Linear He₃⁵⁺ along a magnetic field of 2.4e10 T

Nuclei of charges 2, 2 and 2 are fixed on the z axis at −0.05, 0 and 0.05, at distances r₁, r₂ and r₃ from the electron. In atomic units the nonrelativistic electron has H = ½(p + A)² − 50000 − 2/r₁ − 2/r₂ − 2/r₃, with A = 50000(−y, x, 0), so B = 100000, and the lowest Landau level is at 0. In the 3D continuum, enclose E, the lowest level with L_z = −1.

Bounds, including those on constants and percentages, are rounded outwards (lower ones down, upper ones up), as are the least and greatest depths. Gaps and percentages come from the printed numbers.

A share 0.0095 of p²/2 holds the united charge's level n = 2 at −4.5/0.0095, and lowers the Landau level by 100000(1 − √0.9905) ≈ 476, so E ≥ −950.

The Landau level n costs 100000n. Let Vₙ(z) be the attraction's element between levels 0 and n. A unit charge at the origin has V₀ = √50000·[(1 − 2ζ²)g + 2ζ]/2, with ζ = √50000·|z| and g = √π exp(ζ²) erfc ζ. That peaks at ½√(50000π) ≤ 199, where (Vₙ/V₀)² = 1/8, 3/64 and 25/1024 for n = 1, 2, 3, and falls as 1/|z| − 0.00002/|z|³. On n ≥ 1, a computed matrix norm gives 1/r ≤ 0.73n√B, so the attraction uses at most 6·0.73/√100000 ≤ 0.014 of those levels' cost. Completing the square on them puts E between the lowest levels of the 1D wells V₀ (of all the nuclei) and
  W = V₀ + Y/0.986,  Y = Σ Vₙχₙ over all n ≥ 1.
Freezing z gives χₙ = Vₙ/(100000n), and Schur's test allows the smoothed χₙ = (100000n + ½p_z²)⁻¹Vₙ. The table's Y is summed from unrounded Vₙ.
z | axial attraction | V₀ | V₁ | V₂ | frozen Y | smoothed Y
0 | ∞ | 476 | 141 | 86 | 0.26 | 0.19
0.025 | 187 | 182 | 3.24 | 0.16 | 1.0e-4 | 1.2e-4
0.05 | ∞ | 456 | 140 | 86 | 0.26 | 0.19
0.0515 | 1390 | 427 | 115 | 63 | 0.16 | 0.14
0.053 | 724 | 378 | 80.5 | 37 | 0.073 | 0.073
0.056 | 388 | 294 | 37.5 | 12 | 0.015 | 0.018
0.062 | 217 | 199 | 10.3 | 1.6 | 0.0011 | 0.0014
0.08 | 107 | 106 | 1.02 | 0.035 | 1.0e-5 | 1.1e-5
0.17 | 37.5 | 37.5 | 0.0247 | 5.0e-5 | 6.1e-9 | 6.1e-9

The nodes of u″ = −q²u, q² = 2(depth + ε), count the levels below ε. Take ε = −225 with the frozen W's greatest depth in each step, and ε = −149 with V₀'s least. Start from u′(0) = 0, by symmetry, and carry q and u′/u unrounded.
z | greatest | q | final u′/u | least | q | final u′/u
0 to 0.004 | 476 | 22.4 | −2.01 | 370 | 21.0 | −1.77
0.004 to 0.009 | 372 | 17.1 | −3.52 | 266 | 15.3 | −2.97
0.009 to 0.016 | 268 | 9.27 | −4.23 | 204 | 10.5 | −3.82
0.016 to 0.033 | 205 | 6.32i | −3.83 | 181 | 8.00 | −5.26
0.033 to 0.042 | 270 | 9.49 | −4.80 | 193 | 9.38 | −6.36
0.042 to 0.047 | 385 | 17.9 | −6.57 | 269 | 15.5 | −7.81
0.047 to 0.053 | 457 | 21.5 | −9.75 | 378 | 21.4 | −11.1
0.053 to 0.058 | 379 | 17.5 | −11.9 | 253 | 14.4 | −12.8
0.058 to 0.07 | 254 | 7.62 | −14.7 | 140 | 4.24i | −14.9
0.07 to 0.09 | 141 | 13.0i | −16.0 | 85.7 | 11.3i | −17.6
Beyond 0.09 the depths 86 and 0 add a node if u′/u < −16.7 and −17.3. With 0 and 1 nodes in z > 0, −225 ≤ E ≤ −149.

With fine steps, and χ₁ to χ_N smoothed and used in the trial f(z)(|0⟩ + Σχₙ|n⟩):
N | lower | upper | gap/binding | seconds
0 | −184.721 | −184.686 | 0.019% | 0.7
1 | −184.719 | −184.702 | 0.0092% | 0.8
3 | −184.718 | −184.705 | 0.0070% | 0.8
10 | −184.718 | −184.706 | 0.0065% | 0.8
40 | −184.718 | −184.706 | 0.0065% | 0.8
Relative gaps use the electron's binding energy at the best upper bound, 184.706, or about 5030 eV. The adiabatic approximation, which keeps V₀ alone, has its level between −184.698 and −184.686. So the fine steps account for a gap of at most 0.0065%, and that approximation misses between 0.0043% and 0.018% of the binding. The binding energy is overstated 5.1 times by the shared kinetic energy.

The adiabatic state has ⟨V₀⟩ ≈ 227 and √⟨z²⟩ ≈ 0.0562 (uncertified), and rms distance from the axis √(4/100000) ≈ 0.00632.

At spacing R the nuclei repel with 10/R:
R | E from | to | total from | to
0.0125 | −258.16 | −258.13 | 541.84 | 541.87
0.025 | −230.19 | −230.16 | 169.81 | 169.84
0.0375 | −205.21 | −205.19 | 61.45 | 61.48
0.05 | −184.72 | −184.70 | 15.28 | 15.30
0.075 | −154.43 | −154.41 | −21.10 | −21.07
0.1 | −133.60 | −133.58 | −33.60 | −33.58
0.2 | −91.93 | −91.92 | −41.93 | −41.92
These points don't bracket a minimum. A lone He⁺ with L_z = −1 has its lowest level between −55.26 and −55.25, below every total here.